Ground-state bootstrap of a chain of quartic oscillators

On the whole of ℝ³, with ħ = 1, H = ½(p_x² + p_y² + p_z²) + V and
  V = (x⁴ + y⁴ + z⁴) + 2x²y² + 0.5(y² − z²)².
Bound the ground energy E₀ on both sides.

Bounds, including derived ones, are rounded outwards (lower ones down, upper ones up). Widths, growth factors and percentages come from the printed numbers, and keep two significant digits.

Expanded, V = x⁴ + 2x²y² + 1.5y⁴ − y²z² + 1.5z⁴. The ground state is invariant under z → −z, y → −y and x → −x. The partial derivatives of V are
  V_x = 4x³ + 4xy²
  V_y = 4x²y + 6y³ − 2yz²
  V_z = −2y²z + 6z³
Stationarity, ⟨[H, O]⟩ = 0, gives
  O = xp_x: ⟨p_x²⟩ = 4⟨x⁴⟩ + 4⟨x²y²⟩
  O = yp_y: ⟨p_y²⟩ = 4⟨x²y²⟩ + 6⟨y⁴⟩ − 2⟨y²z²⟩
  O = zp_z: ⟨p_z²⟩ = −2⟨y²z²⟩ + 6⟨z⁴⟩
So E₀ = ⟨ε⟩, with ε = 3x⁴ + 6x²y² + 4.5y⁴ − 3y²z² + 4.5z⁴.

Every state has ⟨O†O⟩ ≥ 0, and the ground state also has ⟨O†[H, O]⟩ ≥ 0, as O cannot lower its energy. For O = ∂_x + W, with a polynomial W, these are ⟨P⟩ ≥ 0 and ⟨N⟩ ≥ 0, where
  P = xV_x + W² − W_x, N = ½V_xx − 2WV_x + 0.5|∇W|², and likewise in the other variables.

From below:
  O = ∂_x + 1.6x: P₁ = 4x⁴ + 4x²y² + 2.56x² − 1.6
  O = ∂_y + 1.6y: P₂ = 4x²y² + 6y⁴ − 2y²z² + 2.56y² − 1.6
  O = ∂_z + 1.3z: P₃ = −2y²z² + 6z⁴ + 1.69z² − 1.3
  ε − 0.5P₁ − 0.5P₂ − 0.5P₃ = x⁴ + 2x²y² + 1.5y⁴ − y²z² + 1.5z⁴ − 1.28x² − 1.28y² − 0.845z² + 2.25
This equals 1.64 + vᵀGv, where the positive pivots of G's Gaussian elimination show that it is a sum of squares:
  v = (z², y², x², 1), G = [1.5, −0.5, 0, −0.4225; −0.5, 1.5, 1, −0.64; 0, 1, 1, −0.64; −0.4225, −0.64, −0.64, 0.61], pivots ≈ 1.5, 1.3, 0.25, 0.022
Hence E₀ ≥ 1.64.

From above:
  O = ∂_x + 2.5x: N₄ = −20x⁴ − 20x²y² + 6x² + 2y² + 3.125
  O = ∂_y + 3y: N₅ = −24x²y² − 36y⁴ + 12y²z² + 2x² + 9y² − z² + 4.5
  O = ∂_z + 3.1z: N₆ = 12.4y²z² − 37.2z⁴ − y² + 9z² + 4.805
  −ε − 0.2N₄ − 0.2N₅ − 0.2N₆ = x⁴ + 2.8x²y² + 2.7y⁴ − 1.88y²z² + 2.94z⁴ − 1.6x² − 2y² − 1.6z² − 2.486
This equals −3.42 + vᵀGv:
  v = (z², y², x², 1), G = [2.94, −0.94, 0, −0.8; −0.94, 2.7, 1.4, −1; 0, 1.4, 1, −0.8; −0.8, −1, −0.8, 0.934], pivots ≈ 2.9, 2.4, 0.18, 0.034
Hence E₀ ≤ 3.42.

Give weight 1 to x, y and z and weight 2 to each momentum. Both conditions, for all O up to a total weight, and stationarity, for products of two such O, form a semidefinite program in the moments. Its least and greatest ⟨H⟩ bound E₀, and its duals are checked exactly. The width between the bounds is relative to the zero-point energy, E₀ − min V ≈ 2.26.

constraints | free moments | lower | upper | width | seconds
⟨V⟩ with position moments only | 9 | 0 | none | — | 0.04
weight 2, without ⟨O†[H, O]⟩ ≥ 0 | 9 | 1.66 | none | — | 0.05
weight 2 (13 operators) | 9 | 1.66 | 3.24 | 0.70 | 0.08
weight 3 (32 operators) | 22 | 2.2551 | 2.342 | 0.038 | 0.2
weight 4 (71 operators) | 43 | 2.261678 | 2.2632 | 6.7×10⁻⁴ | 0.5
weight 5 (140 operators) | 81 | 2.26173009 | 2.2617332 | 1.4×10⁻⁶ | 2
weight 6 (259 operators) | 137 | 2.26173044 | 2.26173048 | 1.8×10⁻⁸ | 18

Trial states give E₀ ≤ 2.2677 (Hartree product) and E₀ ≤ 2.26173046 (24 oscillator states a variable). The bootstrap's upper bound passes the first at weight 4.

With constraints left out at weight 4, each bound's distance from the opposite end of the best interval, [2.26173044, 2.26173046], grows by the factor in brackets:

restriction | lower | upper
no O above weight 2 mixes three variables | 2.261676 (×1.0) | 2.2633 (×1.1)
⟨O†O⟩ only without momenta | 1.76 (×9600) | 2.40 (×94)
⟨O†O⟩ only to weight 3 | 2.2558 (×110) | 2.287 (×17)
no O of weight 4 acts on y | 2.2592 (×48) | 2.303 (×28)
no O of weight 4 acts on z | 2.2584 (×63) | 2.300 (×26)

The same constraints bound other means. The further columns are uncertified.

mean of | certified at weight 4 | a loose optimum at weight 2, without ⟨O†[H, O]⟩ ≥ 0 | Hartree product state
x² | [0.25946, 0.26003] | 0.31 | 0.26
y² | [0.24128, 0.24202] | 0.32 | 0.24
z² | [0.2622, 0.2634] | 0.39 | 0.26
x²y² | [0.05816, 0.05859] | 0.10 | 0.062
y²z² | [0.06587, 0.06658] | 0.12 | 0.063
x²z² | [0.06779, 0.06848] | 0.12 | 0.068
x⁴ | [0.18623, 0.18665] | 0.098 | 0.18
p_x² | [0.97891, 0.97959] | 0.80 | 0.98

The covariance of x² and y² is in [−0.00478, −0.00401], so they are anticorrelated. O = z + 0.04y²z − 0.1z³ has zero mean, ⟨O[H, O]⟩ ≤ 0.4389 and ⟨O²⟩ ≥ 0.2321, so E₁ − E₀ ≤ 1.891 (diagonalization gives 1.880). A Gaussian with variances 0.25, 0.23 and 0.25 gives E₀ ≤ 2.3078, above the best upper bound by 2.0% of the zero-point energy.